Is the CCSD density matrix that of any state? The phosphonium ion (PH₄⁺) with P–H at 1.7 Å, (8e, 8o)

The model geometry is Td, with these bond lengths in Å: each P–H 1.40. From there P–H1, P–H2, P–H3 and P–H4 are set to 1.7 Å, the pieces moving rigidly. H is the Coulomb Hamiltonian of 8 electrons in the 8 natural orbitals of a ¹A₁ CASSCF/cc-pVDZ solution, with 5 inner orbitals (3 a₁, 1 b₁, 1 b₂) kept full. This finite model is defined by its integrals in double precision, and its lower bounds say nothing about the continuum.

Orbitals (C2v labels; main atomic weights):
1 (a₁): σ(P–H); P 3s 70%, H 1s 25%
2 (a₁): σ(P–H); P 3p 51%, H 1s 47%
3 (b₁): σ(P–H1, P–H2); P 3p 51%, H1/H2 1s 47%
4 (b₂): σ(P–H3, P–H4); P 3p 51%, H3/H4 1s 47%
5 (a₁): σ*(P–H); H 1s 72%, P 3s 26%
6 (a₁): σ*(P–H); H 1s 51%, P 3p 46%
7 (b₁): σ*(P–H1, P–H2); H1/H2 1s 51%, P 3p 46%
8 (b₂): σ*(P–H3, P–H4); H3/H4 1s 51%, P 3p 46%

The determinant Φ with occupations |22220000⟩ lies at −342.6705 hartree. E is H's lowest singlet eigenvalue, in millihartree (mEh) from there, and −E will be called the correlation energy. Which positivity conditions do the CCSD moments break, and does that take the CCSD energy below E?

Energy bounds are rounded outwards (lower ones down, upper ones up), and the Hartree–Fock, MP2, CCSD and CCSD(T) energies towards E. The bounds' gaps, and the percentages that follow, come from the printed numbers.

⟨H⟩ is linear in the one- and two-electron density matrices (the moments), so its minimum under conditions that every state obeys is a lower bound, here certified in interval arithmetic. The minimizing moments are called the optimum. With annihilators a, occupations n = a†a and their total N, ⟨B†B⟩ ≥ 0 for any linear combination B of monomials aa (D), a†a† (Q) or a†a (G). For aaa (T1) or a†aa (T2), the three-electron terms cancel in ⟨B†B + BB†⟩ ≥ 0. The moments are spin-invariant, and obey the sum rules ⟨X(N − 8)⟩ = ⟨XS_z⟩ = 0 for X = 1 or a†a.

Full CI (492 ¹A₁ functions) gives a state Ψ with the leading weights |22220000⟩ 0.909, |22020020⟩ 0.0071, |22200002⟩ 0.0071, |21120110⟩ 0.0069, |21210101⟩ 0.0069, |21121010⟩ 0.0068. Ψ proves E ≤ −95.997 and is numerically exact, so a lower bound's gap to that is its own slack. MP2, CCSD (iterated from the CISD amplitudes) and CCSD(T) are floating-point values for the same H, on the restricted Hartree–Fock solution that Φ relaxes to. Its HOMO–LUMO gap is 0.69 hartree. In mEh from Φ, it lies at −0.241, MP2 at −60.603, CCSD at −94.917 and CCSD(T) at −95.532.

The CCSD moments are symmetrized matrix elements between its left (Λ) and right states. They obey the sum rules and give its energy, but since the two states differ, squares need not be positive. Like the optima, they are uncertified. In this selection, n with no arrow counts both spins, and S is an orbital's spin.
rounded mean of | Ψ | CCSD | DQG+T1+T2 | DQG
n₁ | 1.975 | 1.976 | 1.975 | 1.955
n₂, n₃, n₄ | 1.945 | 1.947 | 1.945 | 1.942
n₅ | 0.066 | 0.062 | 0.066 | 0.068
n₆, n₇, n₈ | 0.041 | 0.040 | 0.041 | 0.051
a†₇↑a†₇↓a₃↓a₃↑ | −0.086 | −0.086 | −0.087 | −0.095
a†₅↑a†₅↓a₂↓a₂↑ | −0.062 | −0.060 | −0.062 | −0.071
a†₆↑a†₆↓a₂↓a₂↑ | −0.058 | −0.058 | −0.059 | −0.063
S₂·S₃ | −0.011 | −0.011 | −0.011 | −0.012
S₅·S₆ | −0.009 | −0.009 | −0.009 | −0.009

An eigenvalue is the least value of a condition's mean square over B with coefficients of norm 1. For the CCSD moments:
condition | eigenvalue | its operator B
D | −0.00009 | 0.54 a₆↓a₆↑ + 0.54 a₇↓a₇↑ + 0.54 a₈↓a₈↑ − 0.36 a₅↓a₅↑ + …
Q | −0.00006 | 0.70 a†₁↑a†₃↓ − 0.70 a†₁↓a†₃↑ + …
G | −0.00008 | 0.67 a†₁↑a₈↓ − 0.51 a†₂↑a₈↓ − 0.51 a†₄↑a₆↓ − 0.14 a†₄↑a₅↓ + …
T1 | above −10⁻⁵ | –
T2 | −0.00003 | 0.44 n₅↓a₅↑ − 0.31 a†₆↓a₆↑a₅↓ − 0.31 a†₇↓a₇↑a₅↓ − 0.31 a†₈↓a₈↑a₅↓ + 0.23 n₆↓a₅↑ + …

CCSD violates D, for example on orbitals 3 [σ(P–H1, P–H2)], 4 [σ(P–H3, P–H4)], 7 [σ*(P–H1, P–H2)] and 8 [σ*(P–H3, P–H4)]. Take B₁ = a₄↓a₃↑, B₂ = a₄↑a₃↓ and B₃ = a₈↓a₇↑.
rounded mean of | Ψ | CCSD
B₁†B₁ = n₃↑n₄↓ | 0.946663 | 0.947828
B₂†B₂ = n₃↓n₄↑ | 0.946663 | 0.947828
B₃†B₃ = n₇↑n₈↓ | 0.000869 | 0.000398
B₁†B₂ = a†₃↑a†₄↓a₄↑a₃↓ | −0.000423 | −0.000387
B₁†B₃ = a†₃↑a†₄↓a₈↓a₇↑ | −0.015910 | −0.015576
B₂†B₃ = a†₃↓a†₄↑a₈↓a₇↑ | 0.012518 | 0.012009
For B = 3B₁ − 2B₂ + 164B₃, the last column gives ⟨B†B⟩ = 9×0.947828 + 4×0.947828 + 26896×0.000398 + 12×0.000387 − 984×0.015576 − 656×0.012009 = −0.173672, against 11.817071 in Ψ.

CCSD violates Q, for example on orbitals 1, 2 [σ(P–H)] and 5, 6 [σ*(P–H)]. Take B₁ = a†₅↑a†₆↑ and B₂ = a†₁↑a†₂↑.
rounded mean of | Ψ | CCSD
B₁†B₁ = (1−n₅↑)(1−n₆↑) = 1 − n₅↑ − n₆↑ + n₅↑n₆↑ | 0.947493 | 0.949049
B₂†B₂ = (1−n₁↑)(1−n₂↑) = 1 − n₁↑ − n₂↑ + n₁↑n₂↑ | 0.000466 | 0.000106
B₁†B₂ = a₆↑a₅↑a†₁↑a†₂↑ = a†₁↑a†₂↑a₆↑a₅↑ | −0.010677 | −0.010163
In the last column the cross term's size exceeds the Cauchy–Schwarz limit √(0.949049×0.000106) = 0.010030. For B = B₁ + 85B₂, ⟨B†B⟩ = 0.949049 + 7225×0.000106 − 170×0.010163 = −0.012811, against 2.499253 in Ψ.

CCSD violates G, for example on orbitals 3 [σ(P–H1, P–H2)], 4 [σ(P–H3, P–H4)], 7 [σ*(P–H1, P–H2)] and 8 [σ*(P–H3, P–H4)]. Take B₁ = a†₇↑a₄↓ and B₂ = a†₃↑a₈↓.
rounded mean of | Ψ | CCSD
B₁†B₁ = n₄↓(1−n₇↑) = n₄↓ − n₄↓n₇↑ | 0.953060 | 0.953980
B₂†B₂ = (1−n₃↑)n₈↓ = n₈↓ − n₃↑n₈↓ | 0.000839 | 0.000251
B₁†B₂ = a†₄↓a₇↑a†₃↑a₈↓ = −a†₃↑a†₄↓a₈↓a₇↑ | 0.015910 | 0.015576
In the last column the cross term's size exceeds the Cauchy–Schwarz limit √(0.953980×0.000251) = 0.015474. For B = B₁ − 58B₂, ⟨B†B⟩ = 0.953980 + 3364×0.000251 − 116×0.015576 = −0.008472, against 1.929896 in Ψ.

The lower bounds L are:
conditions | L | gap over −E | seconds
DQ | −293.257 | 205% | 0.2
DQG | −114.631 | 19% | 0.3
DQG+T1 | −100.011 | 4.2% | 0.7
DQG+T1+T2 | −96.288 | 0.30% | 3.7
Each comes with an identity ⟨H⟩ − L = a sum of squares, which holds for any moments that obey the sum rules. Split by condition, the certificates found give, in mEh:
certificate | moments | D | Q | G | T1 | T2 | rounding | ⟨H⟩ − L
DQ | Ψ | 90.764 | 106.495 | – | – | – | 0.001 | 197.260
DQ | CCSD | 91.482 | 106.858 | – | – | – | 0.000 | 198.340
DQG | Ψ | 3.514 | 4.344 | 10.775 | – | – | 0.001 | 18.634
DQG | CCSD | 3.438 | 4.532 | 11.744 | – | – | 0.000 | 19.714
DQG+T1 | Ψ | 0.079 | 0.175 | 0.982 | 2.776 | – | 0.002 | 4.014
DQG+T1 | CCSD | 0.134 | 0.233 | 1.619 | 3.109 | – | −0.001 | 5.094
DQG+T1+T2 | Ψ | 0.015 | 0.010 | 0.059 | 0.000 | 0.205 | 0.002 | 0.291
DQG+T1+T2 | CCSD | 0.047 | 0.027 | 0.227 | 0.000 | 1.070 | 0.000 | 1.371

CCSD is at least 1.080 mEh above E (about 1.1% of −E), although no state has its moments. CCSD(T) is at least 0.465 mEh above E (about 0.48% of −E). MP2 is at least 35.394 mEh above E (about 37% of −E).